Driven two-mode Jaynes–Cummings model: bounds on ⟨σz⟩

A doublet (σz = ±1, σ₊ = σ₋† = |↑⟩⟨↓|) couples to untruncated oscillators a and b. In units of a's quantum,
H = a†a + 0.75b†b + 0.1σz + 0.2(abσ₊ + a†b†σ₋) + 0.5(σ₊ + σ₋).
Enclose ⟨σz⟩ in the lowest of the states that H connects to |0,0,↓⟩ (no quanta in a, none in b).

Bounds are rounded outwards (lower ones down, upper ones up), and pivots are rounded down. Widths come from the printed numbers.

abσ₊ annihilates |0,0,↓⟩, and σ₊ and a†b†σ₋ alternately generate |0,0,↓⟩, |0,0,↑⟩, |1,1,↓⟩, |1,1,↑⟩, |2,2,↓⟩, …. In this chain d(n) = ⟨n|H|n⟩ and β(n) = ⟨n−1|H|n⟩², counting sites from 0.
|j,j,↓⟩: d(2j) = j + 0.75j − 0.1 = 1.75j − 0.1, β(2j) = 0.04j².
|j,j,↑⟩: d(2j+1) = j + 0.75j + 0.1 = 1.75j + 0.1, β(2j+1) = 0.25.
Thus d = −0.1, 0.1, 1.65, 1.85, 3.4, 3.6, 5.15, 5.35, … and β = 0, 0.25, 0.04, 0.25, 0.16, 0.25, 0.36, 0.25, ….

The lowest state is a trial state for H + εσz, whose lowest level therefore obeys E(ε) ≤ E(0) + ε⟨σz⟩. So E(0) is needed from above, and E(±ε) from below. The state ψ = (50, −42, 4, −1) has Σψ² = 4281 and Σdψ² = −250 + 176.4 + 26.4 + 1.85 = −45.35, and the links subtract 2(2100√0.25 + 168√0.04 + 4√0.25) ≥ 2171.2, so ⟨H⟩ ≤ (−45.35 − 2171.2)/4281 ≤ −0.5177. Its own value of σz, (−2500 + 1764 − 16 + 1)/4281 ≈ −0.175, is no bound.

For ε = 0.05, d(2j) = 1.75j − 0.15 and d(2j+1) = 1.75j + 0.15. For any weight q > 0, a link can lower the energy by at most qψ(n)² + (β/q)ψ(n−1)², by a completed square. So H ≥ diag R, with R(n) = d(n) − q(n) − β(n+1)/q(n+1) and q(0) = 0. The weights q(2j) = 1.6j and q(2j+1) = 2 give
R(2j) = 1.75j − 0.15 − 1.6j − 0.125 = 0.15j − 0.275,
R(2j+1) = 1.75j + 0.15 − 2 − 0.025(j+1) = 1.725j − 1.875.
Beyond site 3, R(n) ≥ R(4) = 0.025 ≥ x = −0.5293, so there the pivots of H − x, eliminated inwards by p(n) = d(n) − x − β(n+1)/p(n+1), are at least q(n). From q(4) = 3.2, rounding down:
p(3): 2.4293 − 0.16/3.2 → 2.3793
p(2): 2.1293 − 0.25/2.3793 → 2.0242
p(1): 0.6793 − 0.04/2.0242 → 0.6595
p(0): 0.3793 − 0.25/0.6595 → 0.0002
All are positive, so E(0.05) ≥ −0.5293.

For ε = −0.05, d(2j) = 1.75j − 0.05 and d(2j+1) = 1.75j + 0.05. The same q gives R(2j) = 0.15j − 0.175 and R(2j+1) = 1.725j − 1.975. Beyond site 3, R(n) ≥ R(4) = 0.125 ≥ x = −0.5113, and from q(4) = 3.2:
p(3): 2.3113 − 0.16/3.2 → 2.2613
p(2): 2.2113 − 0.25/2.2613 → 2.1007
p(1): 0.5613 − 0.04/2.1007 → 0.5422
p(0): 0.4613 − 0.25/0.5422 → 0.0002
So E(−0.05) ≥ −0.5113.

Hence ⟨σz⟩ ≥ (−0.5293 + 0.5177)/0.05 = −0.232 and ⟨σz⟩ ≤ (−0.5177 + 0.5113)/0.05 = −0.128. With more digits in the energies:
last site kept | ε | lower | upper | width/range of σz
1 | ±0.1 | −0.37 | 0.03 | 0.20
1 | ±0.01 | −1.21 | 0.86 | 1.0
1 | ±0.001 | −10.4 | 10.1 | 10
3 | ±0.1 | −0.28 | −0.08 | 0.10
3 | ±0.01 | −0.191 | −0.170 | 0.011
3 | ±0.001 | −0.191 | −0.170 | 0.011
6 | ±0.1 | −0.28 | −0.08 | 0.10
6 | ±0.01 | −0.191 | −0.171 | 0.010
6 | ±0.001 | −0.1817 | −0.1797 | 0.0010

The curvature −E″(0) ≈ 1.9 adds about 1.9|ε| to the width at small ε, while errors in the energies are divided by |ε|. From the row with last site 6 and ε = ±0.001, −0.1817 ≤ ⟨σz⟩ ≤ −0.1797.